Weighted clusters for the spin-1/2 J–Q model on a bond-depleted face-centred cubic lattice, J = (0.5, 0.4, 1, 0.2), Q = 5

Spins 1/2 sit on an infinite face-centred cubic lattice with 1/3 of its bonds removed. Its 3D cell has two sites (A1, A2), and A2(0,0,−1) is A2 shifted by (0,0,−1) cells. Each cell's eight bonds form four symmetry classes:
class 1, J₁ = 0.5: A1–A2, A1–A2(0,0,−1) (making chains)
class 2, J₂ = 0.4: A1–A1(1,0,0), A2–A2(1,0,0) (making chains)
class 3, J₃ = 1: A1–A2(1,0,0), A1–A2(1,0,−1) (making chains)
class 4, J₄ = 0.2: A1–A2(0,1,0), A1–A2(0,1,−1) (making chains)
H = Σ J Sᵢ·Sⱼ − Q Σ R counts each bond once, with Q = 5 and ħ = 1. Each cell has a term R on the rings A1–A2(0,1,0)–A1(0,0,1)–A2(1,0,0) and A1–A2(1,0,−1)–A1(1,−1,0)–A2(1,0,0). On a ring 1–2–3–4, R = Π₁₂Π₃₄ + Π₁₄Π₂₃, with the singlet projector Πᵢⱼ = 1/4 − Sᵢ·Sⱼ. Bound the ground-state energy per site, e.

Bounds are rounded outwards (lower ones down, upper ones up). Unless stated otherwise, gaps and percentages come from the printed numbers.

Let c₁, c₂, c₃, c₄ be the means of ⟨S·S⟩ over each class and r that of ⟨R⟩ over the rings. Then e = 0.5 c₁ + 0.4 c₂ + c₃ + 0.2 c₄ − 5r. One bond has S·S = −3/4, 1/4 at total spin 0, 1, with levels −0.375, 0.125 in class 1; −0.3, 0.1 in class 2; −0.75, 0.25 in class 3; −0.15, 0.05 in class 4. R lies between 0 and 3/2. Term by term, e ≥ −0.375 − 0.3 − 0.75 − 0.15 − 7.5 = −9.0750.

Any state bounds e from above. These repeat a unit along the given cell vectors, perhaps with commuting or disjoint gates on top, so that interval arithmetic can evaluate them on the infinite lattice.
optimized unit | repeated by | e ≤
two unentangled spins | (1,0,0) (0,1,0) (0,0,1) | −2.825 + 10⁻⁶
one 16-site cluster | (2,1,1) (1,1,−1) (1,−2,0) | −4.2528
one 16-site cluster joined by three 4-site gates | (2,1,1) (1,1,−1) (1,−2,0) | −4.3203

For Anderson's cluster bound, spread one cell's total couplings, 1 for c₁, 0.8 for c₂, 2 for c₃, 0.4 for c₄ and −10 for r, over the matching terms in a cluster, to make an operator W. Averaged over its symmetry copies, ⟨W⟩ = 2e in the ground state, so e ≥ λ/2 for its lowest eigenvalue λ. The weights can be tuned, and other terms added with weights that cancel over equivalent places, since neither changes that average. These are six of 48 clusters tried with tuned weights, each the best trade-off of bound and simplicity in its size range, except V, picked as a weaker contrast:
I, a square with three of its 20 neighbours: A1, A2(1,0,0), A1(0,0,1), A2(0,1,0), A2(1,1,0), A1(0,1,0), A1(0,1,1)
II, a class-3 bond with six of its twelve neighbours: A1, A2(1,0,0), A2, A1(1,0,0), A1(0,0,1), A2(1,0,−1), A2(0,1,0), A1(1,−1,0)
III, A1 with its eight neighbours and two further sites: A1, A1(−1,0,0), A1(1,0,0), A2, A2(0,0,−1), A2(1,0,0), A2(1,0,−1), A2(0,1,0), A2(0,1,−1), A1(0,0,1), A1(0,0,−1)
IV, A1 with its eight neighbours and four further sites: A1, A1(−1,0,0), A1(1,0,0), A2, A2(0,0,−1), A2(1,0,0), A2(1,0,−1), A2(0,1,0), A2(0,1,−1), A1(0,1,0), A1(−1,1,0), A1(0,0,1), A1(0,0,−1)
V, a class-2 bond with nine of its twelve neighbours and two further sites: A1, A1(1,0,0), A1(−1,0,0), A2(1,0,0), A2(1,0,−1), A2, A2(0,0,−1), A2(1,1,0), A2(1,1,−1), A2(0,1,0), A2(0,1,−1), A1(0,1,0), A1(1,1,0)
VI, A1 with its eight neighbours and five further sites: A1, A1(−1,0,0), A1(1,0,0), A2, A2(0,0,−1), A2(1,0,0), A2(1,0,−1), A2(0,1,0), A2(0,1,−1), A1(0,1,0), A1(−1,1,0), A1(1,−1,0), A1(0,0,1), A1(0,0,−1)

The table has certified lower bounds on e, with the number of free weights in brackets. The gap is from a row's best bound to the best trial state's energy, relative to 3.6953, that state's depth below the infinite-temperature energy −0.625.
cluster | sites | bonds by class | equal weights | tuned weights | added pair terms | added four-site terms | gap | seconds
I | 7 | 2+1+4+2 | −8.1015 | −8.1013 (1) | −8.1011 (3) | none free | 102% | <0.1
II | 8 | 4+2+3+4 | −7.1807 | −6.1263 (3) | none free | −6.1190 (9) | 49% | 0.2
III | 11 | 6+4+6+4 | −6.1855 | −5.1339 (7) | −5.1309 (12) | −5.1179 (52) | 22% | 2
IV | 13 | 8+5+8+4 | −6.3569 | −5.0482 (11) | −4.9760 (23) | not run | 18% | 7
V | 13 | 8+7+6+4 | −8.0842 | −6.7031 (10) | −6.7017 (24) | not run | 64% | 6
VI | 14 | 8+5+8+6 | −5.5660 | −4.9865 (13) | −4.8955 (30) | not run | 16% | 12
On VI, tuned weights close 47% of the gap from −5.5660 and added pair terms 7.3%. The 11 sites of III beat the 13 of V by 1.5838.

Number the sites of VI from 1 to 14. Each row's terms share its weight evenly.
for | terms | equal weight | mean in a ground state of that W | tuned weight
c₁ | 1–4, 1–5 | 0.25 | −0.040 | 0.78
c₁ | 3–6, 3–7 | 0.25 | −0.055 | 0.21
c₁ | 4–13, 5–14 | 0.25 | −0.195 | 0.01
c₁ | 8–10, 9–10 | 0.25 | 0.066 | 0
c₂ | 1–2 | 0.16 | 0.018 | 0.02
c₂ | 1–3 | 0.16 | 0.019 | 0.41
c₂ | 4–6, 5–7 | 0.32 | 0.091 | 0.37
c₂ | 10–11 | 0.16 | −0.138 | 0
c₃ | 1–6, 1–7 | 0.5 | −0.315 | 8.49
c₃ | 2–4, 2–5 | 0.5 | −0.500 | 0
c₃ | 6–13, 7–14 | 0.5 | −0.428 | −3.15
c₃ | 8–11, 9–11 | 0.5 | −0.423 | −3.34
c₄ | 1–8, 1–9 | 2/15 | −0.332 | 6.88
c₄ | 6–12, 7–12 | 2/15 | −0.393 | −3.09
c₄ | 8–13, 9–14 | 2/15 | −0.383 | −3.39
r | 1–7–12–6 | −2.5 | 0.979 | −2.31
r | 1–8–13–6, 14–9–1–7 | −5 | 1.009 | −5.05
r | 11–9–1–8 | −2.5 | 1.046 | −2.64
Equal weights let r be 0.979 on 1–7–12–6 but 1.046 on the equivalent 11–9–1–8. Tuning gives these two terms the weights −2.3 and −2.6, and both means become 0.910 in a mixture of the tuned W's lowest states. For total Sᶻ = 0, 1, 2, 3, 4, W's lowest levels are −9.9753, −9.9753, −9.9753, −9.9739, −9.9604, and no other sector goes below the least of them. With these rounded weights, interval Cholesky factorization proves W ≥ −9.9753, so e ≥ −4.9877. The table's −4.9865 comes from a separate certificate, with the weights tuned to seven decimals.

That optimum still tells apart operators that the lattice makes equivalent. Added terms equalize the sets (a), (b) and (c) in turn, each the best of up to four tried, using nine of the 17 further free weights.
set | added terms | mean just before its turn | weight
(a) | S·S on 1–11 | 0.164 | −1.03
(a) | S·S on 1–12 | 0.155 | −1.11
(a) | S·S on 3–10 | −0.290 | 0
(a) | S·S on 6–8, 7–9 | 0.208 | 2.14
(b) | S·S on 1–10 | 0.023 | −0.16
(b) | S·S on 2–11 | 0.086 | 0
(b) | S·S on 3–12 | −0.024 | 0
(b) | S·S on 4–8, 5–9 | 0.088 | 0.16
(c) | S·S on 1–13, 1–14 | 0.147 | −2.2
(c) | S·S on 4–5 | 0.233 | −0.01
(c) | S·S on 6–7 | 0.192 | 1.22
(c) | S·S on 8–9 | 0.198 | 0.99
The 18 earlier weights are now 0.82, 0.25, 0, −0.07, 0.13, 0.44, 0.23, 0, 9.29, 0.03, −3.62, −3.7, 7.83, −3.67, −3.76, −2.41, −4.99, −2.6. With this rounding, W ≥ −9.8148, so e ≥ −4.9074, a gain of 0.0803. With unrounded weights, the three steps bring 52%, 6% and 42% of the gain. The table's −4.8955 comes from a separate certificate, with all 30 free weights tuned to seven decimals.

The best lower bound is the table's entry for VI with added pair terms, whose certificate isn't printed. So −4.8955 ≤ e ≤ −4.3203, which is 1.4953 to 2.0705 below the unentangled state's −2.825. Diagonalizing 20 sites with periods (2,1,0) (1,−2,0) (0,0,2) gives an uncertified −4.8026.
uncertified mean | optimum of cluster VI | best trial state | difference × coefficient in e
c₁ | −0.0227 | −0.0849 | −0.0311
c₂ | −0.0113 | 0.0848 | 0.0384
c₃ | −0.3394 | −0.3247 | 0.0147
c₄ | −0.3235 | −0.3084 | 0.0030
r | 0.8951 | 0.7851 | 0.5500
The last column adds up to 0.5750, which differs from cluster VI's gap of 0.5752 owing to rounding.

Retuning cluster IV, without added terms, at other values of Q gives these bounds, beside some of its uncertified means:
Q | e ≥ | r
2 | −2.2841 | 0.92
3 | −3.2030 | 0.92
4 | −4.1249 | 0.92
6 | −5.9725 | 0.92
7 | −6.8972 | 0.92
9 | −8.7475 | 0.93
Used as a trial state at another Q, the original ground state has energy e + (−r)(Q − 5), which can't be below that row's bound. Since e ≤ −4.3203, Q = 9 gives r ≤ (−8.7475 + 4.3203)/(−4) ≤ 1.107 and Q = 2 gives r ≥ (−2.2841 + 4.3203)/3 ≥ 0.678.